A local energy with a node for a cubic potential in three dimensions

(a) A particle in three dimensions has H = −∇² + V with V = 2r³ + r²/2 + 2r (ħ²/2m = 1). E₀ < E₁ < … are its levels with angular momentum ℓ = 1. Bound the excited level E₁.
(b) As in (a), with ℓ = 2.

Bounds are rounded outwards (lower ones down, upper ones up). Gaps and percentages come from the rounded numbers as printed.

(a) Writing ψ = rYf(r), with Y a spherical harmonic, makes f a radial function in 5 dimensions, with ∇²f = f″ + 4f′/r and weight r⁴.

Let ξ = P exp(−∫W dr) have one node. States that vanish at ξ's node form a subspace of codimension one, on which Barta's argument works on each side, so E₁ ≥ inf U with U = Hξ/ξ = V + div W − W² + (2WP′ − ∇²P)/P and div W = W′ + 4W/r. W is chosen to cancel the pole, and primes mean d/dr.

Take P = r − 1 and W = 2r. Then
  2WP′ − ∇²P = 4r − 4/r = (4 + 4/r)(r − 1)
  V + div W − W² = 2r³ − 7r²/2 + 2r + 10
  U = 2r³ − 7r²/2 + 2r + 14 + 4/r
  r(U − 145/8) = 2r⁴ − 7r³/2 + 2r² − 33r/8 + 4 = 2(r² − 7r/8 − 1/2)² + (79/32)(r − 94/79)² + 3/632 ≥ 0
so E₁ ≥ 145/8 > 18.12.

Upper bound. The eigenvalues of H on any two-dimensional subspace, its Ritz values, lie above E₀ and E₁ in turn. Take φ = r^(5/2) e^(−5r) and the orthogonal χ = (r − 1)φ. Matrix elements are taken as (g, Hh) = ∫(g′h′ + Vgh). Averaging over the normalized φ², ⟨rⁿ⁺¹⟩/⟨rⁿ⟩ = (n + 10)/10, so ⟨1/r²⟩ = 25/18, ⟨1/r⟩ = 10/9, ⟨r⟩ = 1, ⟨r²⟩ = 11/10, ⟨r³⟩ = 33/25, ⟨r⁴⟩ = 429/250 and ⟨r⁵⟩ = 3003/1250. Then
  (φ, Hφ) = ⟨2r³ + r²/2 + 2r + 25 − 25/r + 25/(4r²)⟩ = 66/25 + 11/20 + 2 + 25 − 250/9 + 625/72 = 19967/1800
  (φ, Hχ) = ⟨2r⁴ − 3r³/2 + 3r²/2 + 23r − 55 + 135/(4r) − 25/(4r²)⟩ = 429/125 − 99/50 + 33/20 + 23 − 55 + 75/2 − 625/72 = −707/9000
  (χ, Hχ) = ⟨2r⁵ − 7r⁴/2 + 3r³ + 43r²/2 − 83r + 389/4 − 85/(2r) + 25/(4r²)⟩ = 3003/625 − 3003/500 + 99/25 + 473/20 − 83 + 389/4 − 425/9 + 625/72 = 31757/15000
  ‖χ‖² = ⟨r² − 2r + 1⟩ = 11/10 − 2 + 1 = 1/10
The Ritz values solve (E − 19967/1800)(E − 31757/1500) = 499849/8100000, so E₀ ≤ 290377/18000 − √((90707/18000)² + 499849/8100000) < 11.09 and E₁ ≤ 290377/18000 + √((90707/18000)² + 499849/8100000) < 21.18.

So 18.12 ≤ E₁ ≤ 21.18, a gap of 32% of the spacing E₁ − E₀ (9.48). Numerically (uncertified) E₁ ≈ 20.339. On the same scale the lower bound misses it by 23%, and the upper by 8.9%.

(b) Writing ψ = r²Yf(r), with Y a spherical harmonic, makes f a radial function in 7 dimensions, with ∇²f = f″ + 6f′/r and weight r⁶.

States that vanish at ξ's node form a subspace of codimension one, on which Barta's argument works on each side, so E₁ ≥ inf U with U = Hξ/ξ = V + div W − W² + (2WP′ − ∇²P)/P and div W = W′ + 6W/r.

Take P = r − 6/5 and W = 25r/12. Then
  2WP′ − ∇²P = 25r/6 − 6/r = (25/6 + 5/r)(r − 6/5)
  V + div W − W² = 2r³ − 553r²/144 + 2r + 175/12
  U = 2r³ − 553r²/144 + 2r + 75/4 + 5/r
  r(U − 461/20) = 2r⁴ − 553r³/144 + 2r² − 43r/10 + 5 = r(r − 4/3)²(2r + 215/144) + (131/54)(r − 43/30)² + 781/48600 ≥ 0
so E₁ ≥ 461/20 = 23.05.

Upper bound. Take φ = r⁴ e^(−6r) and the orthogonal χ = (r − 5/4)φ. Averaging over the normalized φ², ⟨rⁿ⁺¹⟩/⟨rⁿ⟩ = (n + 15)/12, so ⟨1/r²⟩ = 72/91, ⟨1/r⟩ = 6/7, ⟨r⟩ = 5/4, ⟨r²⟩ = 5/3, ⟨r³⟩ = 85/36, ⟨r⁴⟩ = 85/24 and ⟨r⁵⟩ = 1615/288. Then
  (φ, Hφ) = ⟨2r³ + r²/2 + 2r + 36 − 48/r + 16/r²⟩ = 85/18 + 5/6 + 5/2 + 36 − 288/7 + 1152/91 = 25507/1638
  (φ, Hχ) = ⟨2r⁴ − 2r³ + 11r²/8 + 67r/2 − 99 + 80/r − 20/r²⟩ = 85/12 − 85/18 + 55/24 + 335/8 − 99 + 480/7 − 1440/91 = 901/3276
  (χ, Hχ) = ⟨2r⁵ − 9r⁴/2 + 31r³/8 + 1017r²/32 − 1175r/8 + 865/4 − 125/r + 25/r²⟩ = 1615/144 − 255/16 + 2635/288 + 1695/32 − 5875/32 + 865/4 − 750/7 + 1800/91 = 23495/8736
  ‖χ‖² = ⟨r² − 5r/2 + 25/16⟩ = 5/3 − 25/8 + 25/16 = 5/48
The Ritz values solve (E − 25507/1638)(E − 4699/182) = 811801/1117935, so E₀ ≤ 33899/1638 − √((4196/819)² + 811801/1117935) < 15.51 and E₁ ≤ 33899/1638 + √((4196/819)² + 811801/1117935) < 25.89.

So 23.05 ≤ E₁ ≤ 25.89, a gap of 29% of the spacing E₁ − E₀ (9.88). Numerically (uncertified) E₁ ≈ 25.201. On the same scale the lower bound misses it by 22%, and the upper by 7.0%.